Ising network of six spins with a mode that stretches one bond and shortens another

With Pauli matrices X, Y, Z, and no cut-off on the quanta, whose energy is the unit,
H = h + a†a + gV(a + a†), g = 0.8,
h = X₁ + X₂ + X₃ + X₄ + X₅ + X₆ + Z₁Z₂ + Z₁Z₆ + Z₂Z₃ + Z₂Z₄ + Z₂Z₅ + Z₃Z₄ + Z₃Z₅ + Z₃Z₆ + Z₄Z₅ + Z₄Z₆ + Z₅Z₆,
V = Z₁Z₆ − Z₄Z₅.
Enclose the lowest energy E.

Bounds are rounded outwards (lower ones down, upper ones up). Gaps come from the printed numbers.

h has the lowest level −7.976. With |A|² = A†A, dropping |a + gV|² leaves h − 0.64V² ≥ −9.710, where
V² = 2 − 2Z₁Z₄Z₅Z₆.
The bound ignores the commutators
C = [h, V] = −2i(Y₁Z₆ + Z₁Y₆ − Y₄Z₅ − Z₄Y₅),
D = [V, C] = −4(X₁ + X₄ + X₅ + X₆),
C†C = 16 + 8(X₁X₆ + X₄X₅) − 8(Y₁Y₄Z₅Z₆ + Y₁Z₄Y₅Z₆ + Z₁Y₄Z₅Y₆ + Z₁Z₄Y₅Y₆).

Eigenstates have ⟨[H, Va]⟩ = ⟨(C − V)a − gV²⟩ = 0. Adding cg times this and its adjoint turns the square into |a + g(1 − c)V − gcC|², and leaves h − g²[(1 + c²)V² − c(1 − c)D + c²C†C]. Its lowest level, a lower bound on E for any c, is at least −9.567 at c = 0.03, −9.499 at 0.05, −9.413 at 0.1, −9.452 at 0.15 and −9.631 at 0.2 (near the best of eleven values tried, 10 ms in all). For c = 0.1 the operator is
h − 0.6464V² + 0.0576D − 0.0064C†C = −1.3952 + 0.7696(X₁ + X₄ + X₅ + X₆) + X₂ + X₃ + Z₁Z₂ + Z₁Z₆ + Z₂Z₃ + Z₂Z₄ + Z₂Z₅ + Z₃Z₄ + Z₃Z₅ + Z₃Z₆ + Z₄Z₅ + Z₄Z₆ + Z₅Z₆ − 0.0512(X₁X₆ + X₄X₅) + 0.0512(Y₁Y₄Z₅Z₆ + Y₁Z₄Y₅Z₆ + Z₁Y₄Z₅Y₆ + Z₁Z₄Y₅Y₆) + 1.2928Z₁Z₄Z₅Z₆.

The adiabatic bound works with the coordinate q = (a + a†)/2 instead. The zero-point energy of an oscillator of frequency κ gives a†a ≥ (1 − κ²)q² − (1 − κ)/2, and what is left can be minimized at each q. The lowest level of h + 1.6qV is concave in q, so it lies above its chords, and its slope is at most 3.2 in size. At q = −2, −1.75, …, 2 it is at least −10.198, −9.571, −8.998, −8.5, −8.104, −7.838, −7.721, −7.765, −7.977, −8.351, −8.858, −9.458, −10.119, −10.817, −11.54, −12.28, −13.032. With κ = 0.1 the worst piece is −7.202 − 2.892q + 0.99q² − 0.45, at q ≈ 1.461, so E ≥ −9.765. A finer and wider grid gives −9.763 at κ = 0.1, and a coherent state at q = 1.4375 gives E ≤ −9.290.

Ritz gives −8.505 with 1 quantum, −8.853 with 2, −9.201 with 4 and −9.3263 with 8. From below, E ≥ x if every 64×64 pivot Fₙ = h + n − x − (n + 1)g²VFₙ₊₁⁻¹V is positive, where a completed square shows Fₙ ≥ n/2 for large n. With that and Ritz at 25 quanta, E is in [−9.3288301, −9.3288300] (90 ms). Relative to the shift from h's level (≈ 1.35) the gaps are 28% (square), 6.2% (commutator) and 32% (adiabatic).

uncertified means | h | V² | D | C†C
lowest level at c = 0 | −7.67 | 3.18 | 8.66 | 18.23
at c = 0.1 | −7.42 | 3.47 | 6.33 | 18.09
Ritz state, with ⟨a†a⟩ ≈ 2.0 | −7.22 | 3.60 | 5.22 | 19.45

As g varies, with the lower bounds on the left:
g | square | commutator (c) | adiabatic (κ) | E | coherent state
0.2 | −8.064 | −8.030 (0.15) | −8.155 (0.8) | [−8.016, −8.015] | −7.999
0.4 | −8.344 | −8.214 (0.15) | −8.423 (0.55) | [−8.160, −8.159] | −8.103
0.6 | −8.869 | −8.626 (0.15) | −8.896 (0.25) | [−8.532, −8.531] | −8.460
0.8 | −9.710 | −9.413 (0.1) | −9.763 (0.1) | [−9.329, −9.328] | −9.290
1.2 | −12.499 | −12.280 (0.05) | −12.713 (0.05) | [−12.234, −12.233] | −12.221
1.6 | −16.763 | −16.621 (0.03) | −17.091 (0) | [−16.594, −16.593] | −16.587